Two spin-½ fermions on a ring with two barriers

Two spin-½ fermions (ħ = m = 1) move in the continuum on a ring of circumference 12, with −6 ≤ x ≤ 6, in the potential v(x) = 2χ[−3.25, −2.75] + 0.2χ[2.75, 3.25], where χ is 1 on its interval and 0 elsewhere. They have the Rydberg-dressed repulsion w(r) = 2/[1 + (r/2)⁶] along the chord r = (12/π)|sin(πΔx/12)|. E is the lowest singlet without flux. What does a flux Φ of half a quantum do?

Bounds, including those on w and one-particle levels, are rounded outwards (lower ones down, upper ones up). Tabulated gaps come from the printed numbers.

The lowest one-particle levels are:
Φ | orbital | free wavenumber | energy to first order in v | certified at least
0 | 1 | 0 | 0 + 0.092 | 0.039
0 | 2, 3 | ±(1/6)π | 0.137 + 0.092 ± 0.091 | 0.138, 0.257
0 | 4, 5 | ±(1/3)π | 0.548 + 0.092 ± 0.088 | 0.552, 0.707
½ | 1, 2 | ±(1/12)π | 0.034 + 0.092 ± 0.075 | 0.049, 0.106
Dropping w gives E ≥ 2 × 0.039 = 0.078, and w ≥ w(12/π) ≥ 0.040 raises that to 0.118.

A preliminary trial state gives E ≤ 0.29. Bazley's inequality w ≥ P[P(w + c)⁻¹P]⁻¹P − c holds for any projection P and shift c > 0. If P keeps the orbital products with energy under the cutoff 0.29 + c, all others stay at or above 0.29, and a finite matrix gives the bound. For the orbitals (1,1) alone, ⟨w⟩ ≈ 0.878 would become 1/1.504 − 0.3 ≈ 0.365 at c = 0.3. The cutoff 0.59 keeps six singlets and gives 0.276. The best trial state's main configurations in the first eight orbitals have these uncertified weights.
orbitals | energy | in that matrix's lowest state | in the best trial state
(1,1) | 2 × 0.039 = 0.078 | 0.4989 | 0.5070
(2,2) | 2 × 0.138 = 0.276 | 0.3662 | 0.3522
(1,3) | 0.039 + 0.257 = 0.296 | 0.1045 | 0.1021
(3,3) | 2 × 0.257 = 0.514 | 0.0304 | 0.0303
(1,5) | 0.039 + 0.707 = 0.746 | left out | 0.0027
(3,5) | 0.257 + 0.707 = 0.964 | left out | 0.0023
(4,4) | 2 × 0.552 = 1.104 | left out | 0.0021
all others | – | under 0.0005 | 0.0013

Rayleigh–Ritz gives upper bounds, and gaps are relative to w's effect, 0.204.
c | cutoff | states | lower | upper | gap | time
0.3 | 0.59 | 6 | 0.276 | 0.295 | 9.3% | 50 ms
1 | 1.29 | 15 | 0.2814 | 0.2848 | 1.7% | 40 ms
3 | 3.29 | 38 | 0.28241 | 0.28254 | 0.064% | 50 ms
10 | 10.29 | 123 | 0.282453 | 0.282468 | 0.0074% | 70 ms
So 0.282453 ≤ E ≤ 0.282468. Even without w, the enclosures of the orbital energies would leave a gap of 9.4×10⁻⁶. The trial state has ⟨w⟩ ≈ 0.0906 and largest natural occupations 1.182, 0.705, 0.107, 0.004.

The same method encloses the other states.
state | bound without w | main orbitals and weight | lower | upper | minus E
lowest triplet at Φ = 0 | 0.177 | (1,2), 92% | 0.2988473 | 0.2988550 | [0.0163793, 0.0164020]
lowest singlet at Φ = ½ | 0.098 | (2,2), 42% | 0.2985952 | 0.2986036 | [0.0161272, 0.0161506]
lowest triplet at Φ = ½ | 0.155 | (1,2), 92% | 0.282747 | 0.282762 | [0.000279, 0.000309]
The flux raises the ground state by between 0.000279 and 0.000309. The ground state is a singlet at Φ = 0 and a triplet at Φ = ½.

Other repulsions give:
w | ground state at Φ = 0 | at Φ = ½ | shift
0.2/[1 + (r/2)⁶] | singlet [0.14411, 0.14413] | singlet [0.16778, 0.16779] | [0.02365, 0.02368]
0.5/[1 + (r/2)⁶] | singlet [0.19053, 0.19056] | triplet [0.20079, 0.20082] | [0.01023, 0.01029]
1/[1 + (r/2)⁶] | singlet [0.23040, 0.23042] | triplet [0.23281, 0.23283] | [0.00239, 0.00243]
3/[1 + (r/2)⁶] | singlet [0.32453, 0.32455] | triplet [0.32458, 0.32461] | [0.00003, 0.00008]